An organic radical with 6 nuclei, in a field

An electron spin 1/2 has H = 200 Sᶻ + Σ A S·I (model values, MHz) with 2 × ²H (I = 1, A = 15) and 4 × ¹H (I = 1/2, A = 12). Bound the lowest energy E at M = Sᶻ + Σ Iᶻ = −5/2, −1/2 and 5/2.

Bounds are rounded outwards (lower ones down, upper ones up), and the pieces' minima and the coefficients in Hψ/ψ are rounded down. Gains and percentages come from the printed bounds.

A star of bonds has no sign problem, so by Perron–Frobenius each group's total spin K is maximal in the lowest state, K = (2, 2). Give each a piece A S·K + βSᶻ − μm, with m = Sᶻ + Kᶻ. These sum to H − μM if Σβ = 200 + μ, and then E ≥ μM + the sum of their minima. Their lower Breit–Rabi levels are −A/4 − μm − ½√(A²(K+½)² + 2Aβm + β²), or AK/2 ± β/2 − μm in the stretched states m = ±(K+½). With μ = 0, β = (111, 89) gives E ≥ −72.165 − 57.830 = −129.995 at every M.

Barta's bound is E ≥ min Hψ/ψ for any ψ > 0, with the off-diagonal elements made negative. View a group as 2K qubits with n up, and take ψ = Π zⁿ. To the diagonal energy, flip-flops add −Σ|A|z(2K − n)/2 with the electron up, and −Σ|A|n/(2z) with it down.

M = −5/2. The basis state Sᶻ = −1/2, Kᶻ = (0, −2) gives E ≤ −(200 − 12×2)/2 = −88. With μ = −8.2 the minima are:
  A = 15, β = 110.8, at m = −3/2: −3.75 − 12.3 − ½√(37.5² − 4986 + 110.8²) ≥ −62.679
  A = 12, β = 81, at m = −3/2: −3 − 12.3 − ½√(30² − 2916 + 81²) ≥ −49.009
So E ≥ −62.679 − 49.009 + 20.5 = −91.188. With z = (4.535, 1.903), Hψ/ψ is at least:
  electron up, Σn = 1: −108.722 + 41.512n₁ + 17.418n₂, least at (0, 1): −91.304
  electron down, Σn = 2: −73 − 9.154n₁ − 9.153n₂, least at (2, 0): −91.308
So E ≥ −91.308 by Barta. Diagonalizing 5 states certifies [−90.8696, −90.8695], with ⟨Kᶻ⟩ ≈ (−0.39, −1.63).

M = −1/2. The basis state Sᶻ = −1/2, Kᶻ = (2, −2) gives E ≤ −(200 + 15×2 − 12×2)/2 = −103. With μ = −7 the minima are:
  A = 15, β = 103, at m = 1/2: −3.75 + 3.5 − ½√(37.5² + 1545 + 103²) ≥ −58.475
  A = 12, β = 90, at m = −3/2: −3 − 10.5 − ½√(30² − 3240 + 90²) ≥ −51.448
So E ≥ −58.475 − 51.448 + 3.5 = −106.423. With z = (6.19, 2.21), Hψ/ψ is at least:
  electron up, Σn = 3: −165.74 + 53.925n₁ + 19.26n₂, least at (0, 3): −107.96
  electron down, Σn = 4: −73 − 8.712n₁ − 8.715n₂, least at (0, 4): −107.86
So E ≥ −107.96 by Barta. Diagonalizing 9 states certifies [−105.3841, −105.3840], with ⟨Kᶻ⟩ ≈ (1.01, −1.03).

M = 5/2. The basis state Sᶻ = −1/2, Kᶻ = (2, 1) gives E ≤ −(200 + 15×2 + 12×1)/2 = −121. With μ = −5.2 the minima are:
  A = 15, β = 95.8, at m = 3/2: −3.75 + 7.8 − ½√(37.5² + 4311 + 95.8²) ≥ −56.973
  A = 12, β = 99, at m = 1/2: −3 + 2.6 − ½√(30² + 1188 + 99²) ≥ −54.919
So E ≥ −56.973 − 54.919 − 13 = −124.892. With z = (15.7, 19.9), Hψ/ψ is at least:
  electron up, Σn = 6: −875.6 + 125.25n₁ + 125.4n₂, least at (4, 2): −123.8
  electron down, Σn = 7: −73 − 7.978n₁ − 6.302n₂, least at (4, 3): −123.818
So E ≥ −123.818 by Barta. Diagonalizing 5 states certifies [−123.20527, −123.20526], with ⟨Kᶻ⟩ ≈ (1.82, 1.17).

Each bound's distance from the upper end of E's enclosure, relative to that end's gain below the basis state. The last two bounds optimize a log ψ that is quadratic in the n's:
M | gain | pieces | Barta | quadratic, lower | quadratic, upper
−5/2 | 2.8695 | 11% | 15% | −90.8696 (<0.01%) | −90.8695 (<0.01%)
−1/2 | 2.384 | 44% | 108% | −105.50 (4.9%) | −105.3811 (0.12%)
5/2 | 2.20526 | 76% | 28% | −123.20527 (<0.01%) | −123.20526 (<0.01%)